A bulk donor with Rashba coupling, in a Zeeman field

In effective atomic units, H = ½p² + 1.5(σ_xp_y − σ_yp_x) − 0.05σ_z − 1/r, with Pauli matrices σ. Enclose E, the lowest level with J_z = L_z + σ_z/2 = −3/2 and even parity in z, in the 3D continuum.

Bounds, including intermediate ones, are rounded outwards (lower ones down, upper ones up). Gaps and percentages come from the printed numbers.

Without the attraction, H₀ has the lowest band ½p² − √((1.5p_y)² + (1.5p_x)² + 0.05²). At its minimum the spin makes an angle with the field whose cosine is 1/45, and the energy is E₀ = −1.5²/2 − 0.05²/4.5 ≈ −1.12556.

Absorbing the coupling into a matrix gauge field costs at most (2.25 + 2.25)/2, so the diamagnetic inequality gives E ≥ −0.5 − 2.25 − 0.05 = −2.8. Giving 0.125p² to the attraction puts its lowest level in this sector, n = 2, at −0.125/0.25. Then the band of H₀ − 0.125p² starts at −1.5²/1.5 − 0.75·0.05²/4.5 ≥ −1.5005. Together, E ≥ −2.0005. From above, the trial function r e^(−λr) with nℓ, m, spin = 2p, −1, ↓ has ⟨H⟩ = 0.5λ² − 0.5λ + 0.05, and λ = 0.5 gives E ≤ −0.075.

To prove E ≥ ε, show that H − ε has no negative eigenvalue. For a share t of the kinetic energy, write H − ε = [t(p² + λ²)/2 − 1/r] + W. The bracket is diagonal in the Sturmians, which are Coulomb functions with the common exponent λ and ⟨1/r⟩ = 1. Its entries are tλn − 1, with n = radial nodes + ℓ + 1, so only the first few are negative. If W ≥ 0, then W ≥ WP(PWP)⁻¹PW for any projector P (Aronszajn), and with P on a few Sturmians that leaves a finite matrix. For one function φ, with w = ⟨s, Wφ⟩ on each Sturmian s, the determinant changes sign, so that one negative eigenvalue is lifted, if ⟨φ, Wφ⟩ + Σw²/(tλn − 1) < 0. Sturmians left out of a table have w = 0.

Take t = 0.23, λ = 1.8 and ε = −1.84. Then the band of H₀ − 0.115p² starts at −1.5²/1.54 − 0.77·0.05²/4.5 ≥ −1.46147. That is at least ε + tλ²/2 = −1.4674, so W ≥ 0. For the single Sturmian φ with nℓ, m, spin = 2p, −1, ↓,
  Wφ = [2.772/r + 0.22 + 1.5(σ_xp_y − σ_yp_x) − 0.05σ_z]φ.
The table has each operator's element between s and φ at λ = 1. By scaling, w is their sum with the weights 0.22/1.8 ≈ 0.12222, 1.5 and −0.05/1.8 ≈ −0.027778, plus 2.772 for s = φ.
s (nℓ, m, spin) | overlap | σ_xp_y − σ_yp_x | σ_z | w | tλn − 1 | w²/(tλn − 1)
2p, −1, ↓ | 2 | 0 | −2 | 3.072 | −0.172 | −54.87
3p, −1, ↓ | −1 | 0 | 1 | −0.1500 | 0.242 | 0.09298
3d, −2, ↑ | 0 | −2 | 0 | −3.000 | 0.242 | 37.19
The last column and ⟨φ, Wφ⟩ = 3.072 add up to −15 < 0. That lifts the bracket's only negative entry, so E ≥ −1.84.

Now P takes all Sturmians with n ≤ N. The upper bound is Rayleigh–Ritz's in the same shells, with its own λ, and both are checked in interval arithmetic.
N | functions | λ | t | lower | upper | gap/binding | seconds, given λ
2 | 1 | 1.9 | 0.211 | −1.83 | 0.0 | 4.1 | 0.01
3 | 3 | 1.8 | 0.19 | −1.73 | −1.34 | 0.88 | 0.009
4 | 6 | 1.8 | 0.172 | −1.642 | −1.45 | 0.43 | 0.01
6 | 15 | 1.8 | 0.155 | −1.586 | −1.552 | 0.076 | 0.01
8 | 28 | 1.8 | 0.15 | −1.5734 | −1.5678 | 0.013 | 0.01
11 | 55 | 1.8 | 0.15 | −1.57101 | −1.57072 | 6.5e-4 | 0.01
15 | 105 | 1.8 | 0.15 | −1.5708778 | −1.5708733 | 1.0e-5 | 0.02
21 | 210 | 1.8 | 0.15 | −1.5708758071 | −1.5708757998 | 1.6e-8 | 0.04
With E₀ = −1013/900, the binding energy obeys 0.4453202442 ≤ E₀ − E ≤ 0.4453202516, and relative gaps use its lower end. The earlier lower bounds fall short of the best upper one by 276% (diamagnetic inequality), 96.5% (shared kinetic energy) and 60% (one-function projection).

Perturbation theory from −1/8 adds 0.05 at first order, and −4.5 (ℓ = 2) at second order. Its total, −4.58, is below the best lower bound by 676% of the binding energy.

Keeping only the lowest angular momenta, at N = 11 and the same λ, with t searched afresh:
max ℓ | its weight in ψ at N = 21 (uncertified) | lower | upper
1 | 0.4006 | −1.81 | 0.0
2 | 0.4259 | −1.70 | −1.43
3 | 0.0900 | −1.632 | −1.499
4 | 0.0564 | −1.599 | −1.550
5 | 0.0154 | −1.582 | −1.5612

The best Ritz function's moments (uncertified), with the first trial's in brackets, are ⟨1/r⟩ ≈ 0.632 (0.250), ⟨r⟩ ≈ 1.92 (5.00), ⟨σ_xp_y − σ_yp_x⟩ ≈ −1.67 (0) and ⟨σ_z⟩ ≈ −0.0173 (−1.00).

Other levels, bounded the same way:
sector | level | lower | upper | level − E ≥ | ≤
J_z = 1/2, even in z | 1 | −1.97294 | −1.97293 | −0.40207 | −0.40205
J_z = −1/2, even in z | 1 | −1.95871 | −1.95870 | −0.38784 | −0.38782
J_z = 3/2, even in z | 1 | −1.57473 | −1.57471 | −0.00386 | −0.00383

The sector's lowest level of H + gσ_z is concave in g, and its slope is the mean ⟨σ_z⟩. So the chords between lower bounds at ±g and E ≤ −1.5708757998 enclose that mean.
g | lower at g | lower at −g | mean ≥ | ≤
0.01 | −1.5710702356 | −1.5707236488 | −0.0195 | −0.0152
0.002 | −1.5709113113 | −1.5708419937 | −0.01776 | −0.01690
0.0002 | −1.5708792814 | −1.5708723496 | −0.01741 | −0.01725